The magnetization curve of the spin-(3/2, ½) Heisenberg ladder with staggered dimerization

Each cell n ∈ ℤ has spins aₙ and bₙ of lengths 3/2 and ½ (ħ = 1), and

H = H₀ − h Sᶻ_total, with H₀ = Σₙ [bₙ·aₙ₊₁ + 0.25 aₙ·bₙ₊₁ + 0.75 aₙ·bₙ].

Bound M, the ground state's Sᶻ per cell, for h ≥ 0.

Bounds on energies, M and h are rounded outwards (lower ones down, upper ones up). Widths come from the printed bounds.

Let e(h) be the ground-state energy per cell. At h = 2.4, the translates of

K = 0.7 b₁·a₂ + 0.3 b₂·a₃ + 0.25 a₂·b₃ + 0.65 a₂·b₂ + 0.1 a₃·b₃ − 2 aᶻ₂ − 0.4 aᶻ₃ − 1.05 bᶻ₁ − 0.9 bᶻ₂ − 0.45 bᶻ₃

add up to H. The lowest sectors of K begin at −3.788 for total Sᶻ = ½ (26 states), −4.302 for 3/2 (20), −4.299 for 5/2 (12) and −4.110 for 7/2 (5). So e(2.4) ≥ −4.302.

Below, L ≤ e comes in the same way from clusters of up to seven spins, with the best added operator that cancels between translates. These are separate certificates, which are not printed, and L(2.4) = −4.2866 improves on the bound from K. A matrix-product state with ⟨H₀⟩ ≤ ε and magnetization m (both rounded safely) gives e ≤ U = ε − hm, rounded up. Reversing all spins shows that M ≥ 0 for h > 0. A ground state at h is a trial state at h′, so (h′ − h)M ≤ U(h) − L(h′), and the best h′ on each side gives the last column. A cluster certificate proves M = 2 for h > 4.001.

h | ε | m | U | L | proved M
0 | −1.8819 | 1 | −1.8819 | −1.894 | within ±1.01
0.4 | −1.8819 | 1 | −2.2819 | −2.2874 | 0.969 to 1.003
0.8 | −1.8819 | 1 | −2.6819 | −2.6867 | 0.986 to 1.003
1.2 | −1.8819 | 1 | −3.0819 | −3.0866 | 0.993 to 1.004
1.6 | −1.8819 | 1 | −3.4819 | −3.48651 | 0.995 to 1.006
2 | −1.8819 | 1 | −3.8819 | −3.8865 | 0.996 to 1.012
2.4 | −1.8819 | 1 | −4.2819 | −4.2866 | 0.997 to 1.066
2.8 | −1.498 | 1.1405 | −4.6914 | −4.708 | 1.01 to 1.32
3.2 | −0.7767 | 1.3815 | −5.1975 | −5.218 | 1.22 to 1.54
3.6 | 0.0232 | 1.6167 | −5.7969 | −5.813 | 1.44 to 1.76
4 | 1.50001 | 2 | −6.49999 | −6.50001 | 1.71 to 2
4.4 | 1.5 | 2 | −7.3 | −7.3 | 2

The trial energy −1.8819 − h exceeds L(0) by at most 0.0121 and L(2.4) by at most 0.0047, so 1 − 0.0121/h ≤ M ≤ 1 + 0.0047/(2.4 − h) in between. For 0.6 ≤ h ≤ 1.8, this keeps M within 0.979 to 1.008, where 1 is 1/2 of saturation. The trial state at h = 0 has, averaged over n, ⟨aᶻₙ⟩ = 1.378, ⟨bᶻₙ⟩ = −0.378, ⟨bₙ·aₙ₊₁⟩ = −1.039, ⟨aₙ·bₙ₊₁⟩ = −0.663 and ⟨aₙ·bₙ⟩ = −0.903.

At h = 1.2, the rows 0.4 and 2.4 give (−2.2874 + 3.0819)/0.8 ≤ M ≤ (−3.0819 + 4.2866)/1.2. That interval depends on the cluster (a run of sites in the order a₁, b₁, a₂, …) as follows.

best of up to three clusters of each length, by the sum of both L | L(0.4) | L(2.4) | M(1.2) | width, as a part of saturation | time
a₁…b₂ | −2.433 | −4.433 | 0.81 to 1.13 | 16% | 0.2 s
a₁…a₃ | −2.299 | −4.358 | 0.978 to 1.064 | 4.3% | 0.6 s
a₁…b₃ | −2.299 | −4.299 | 0.978 to 1.015 | 1.9% | 1 s
first table (up to 7 spins) | −2.2874 | −4.2866 | 0.993 to 1.004 | 0.55% | 7 s

The rounded table can't prove an exactly flat plateau, but it limits how wide one can be. A state of magnetization M has ⟨H₀⟩ ≥ L + hM for every row of the first table. To be a ground state it must lie at or below every trial energy, which is possible only between the fields listed here for chosen values of M.

M | ⟨H₀⟩ ≥ | lowest h | highest h
0 | −1.894 | 0 | (−1.8819 + 1.894)/1 ≤ 0.02
1 | −1.8865 | 0 | (−1.498 + 1.8865)/(1.1405 − 1) ≤ 2.77